Certified correlations of the spin-½ Heisenberg ladder with unequal legs

Each cell n ∈ ℤ has spins aₙ and bₙ of length ½ (ħ = 1), and

H = Σₙ [aₙ·aₙ₊₁ + 0.5 bₙ·bₙ₊₁ + 0.25 aₙ·bₙ].

Bound the mean of O = bₙ·aₙ₊₁, averaged over n, in every ground state, and then other correlations.

Bounds, including those on probabilities, are rounded outwards (lower ones down, upper ones up). Widths and probabilities come from the printed bounds.

The spectrum of O runs from −0.75 to 0.25. A matrix-product state of bond dimension χ = 48 has energy at most U = −0.6958 per cell. A ground state of H is a trial state for H + tΣₙO, so if that operator's energy is at least L(t), then t⟨O⟩ ≥ L(t) − U.

For t = 0.5, that operator is the sum of the translates of

K = 0.5 a₂·a₃ + 0.5 a₃·a₄ + 0.25 b₁·b₂ + 0.25 b₂·b₃ + 0.25 a₂·b₂ + 0.5 b₂·a₃.

The sectors of K begin at −0.7871 for total spin 0, −0.7870 for 1, −0.476 for 2 and 0.5625 for 3. So ⟨O⟩ ≥ (−0.788 + 0.6958)/0.5 ≥ −0.185.

Averaged over translations, any state's density matrix on the consecutive sites b₁, a₂, b₂, a₃, b₃, a₄, b₄, a₅, b₅, a₆ (written b₁…a₆) has equal marginals on its first and last eight spins. Minimizing the energy over all such matrices, at round values of t picked with hindsight from the optimization below, gives:

t | L(t) | ⟨O⟩
−2 | −1.158 | ≤ 0.232
−1 | −0.922 | ≤ 0.227
−0.5 | −0.812 | ≤ 0.233
0.1 | −0.7101 | ≥ −0.143
0.2 | −0.7039 | ≥ −0.041
0.5 | −0.740 | ≥ −0.089

With t optimized for each side, and shown rounded, the interval closes as follows. Each row rests on separate certificates, which are not printed. At infinite t, H drops out, which leaves a bound on O alone, such as an end of its spectrum. Widths are fractions of the operator's spectral range.

best cluster tried of each length, by L(0) | L(0) | best t (lower, upper) | ⟨O⟩ | width | time
a₁…b₂ | −1.134 | 1.486, −∞ | −0.495 to 0.25 | 75% | 0.2 s
a₁…a₃ | −0.887 | 0.87, −∞ | −0.307 to 0.25 | 56% | 0.05 s
b₁…a₄ | −0.769 | 0.426, −3.4 | −0.173 to 0.245 | 42% | 0.06 s
a₁…a₄ | −0.767 | 0.4548, −3.2 | −0.160 to 0.245 | 41% | 0.09 s
a₁…b₄ | −0.767 | 0.4547, −3.2 | −0.160 to 0.245 | 41% | 0.1 s
a₁…a₅ | −0.734 | 0.345, −1.4 | −0.072 to 0.234 | 31% | 0.3 s
b₁…a₆ | −0.722 | 0.27, −0.91 | −0.030 to 0.226 | 26% | 0.9 s

Without any U, b₁…a₆ allows −0.75 to 0.25; with U = −0.437 (χ = 1), −0.513 to 0.25; with U = −0.601 (χ = 2), −0.277 to 0.25; with U = −0.678 (χ = 4), −0.089 to 0.240; with U = −0.6898 (χ = 8), −0.051 to 0.232.

The same method bounds other means. The last two columns, from the density matrix that gives L(0) and from the trial state, are uncertified.

operator | spectral range | proved on b₁…a₆ | width | at L(0) | trial state
aₙ·aₙ₊₁ | 1 | −0.468 to −0.406 | 6.2% | −0.453 | −0.429
bₙ·bₙ₊₁ | 1 | −0.468 to −0.392 | 7.6% | −0.453 | −0.428
aₙ·bₙ | 1 | −0.345 to 0.019 | 36% | −0.168 | −0.213
bₙ·aₙ₊₁ | 1 | −0.030 to 0.226 | 26% | 0.133 | 0.159
bₙ·aₙ₊₂ | 1 | −0.275 to 0.040 | 32% | −0.124 | −0.141
aₙ·aₙ₊₂ | 1 | 0.129 to 0.246 | 12% | 0.207 | 0.181
bₙ·bₙ₊₂ | 1 | 0.090 to 0.25 | 16% | 0.209 | 0.186
bₙ·aₙ₊₃ | 1 | −0.048 to 0.212 | 26% | 0.115 | 0.113
aₙ·aₙ₊₃ | 1 | −0.353 to −0.084 | 27% | −0.222 | −0.144

These averages over n have consequences. The spins aₙ and aₙ₊₁ are entangled for at least some n, as −0.406 < −0.25, the limit for separable states, and form a singlet with mean probability 65.6 to 71.8%. The spins bₙ and bₙ₊₁ are entangled for at least some n, as −0.392 < −0.25, and form a singlet with mean probability 64.2 to 71.8%. The signs of ⟨aₙ·bₙ⟩, ⟨bₙ·aₙ₊₁⟩, ⟨bₙ·aₙ₊₂⟩ and ⟨bₙ·aₙ₊₃⟩ stay open.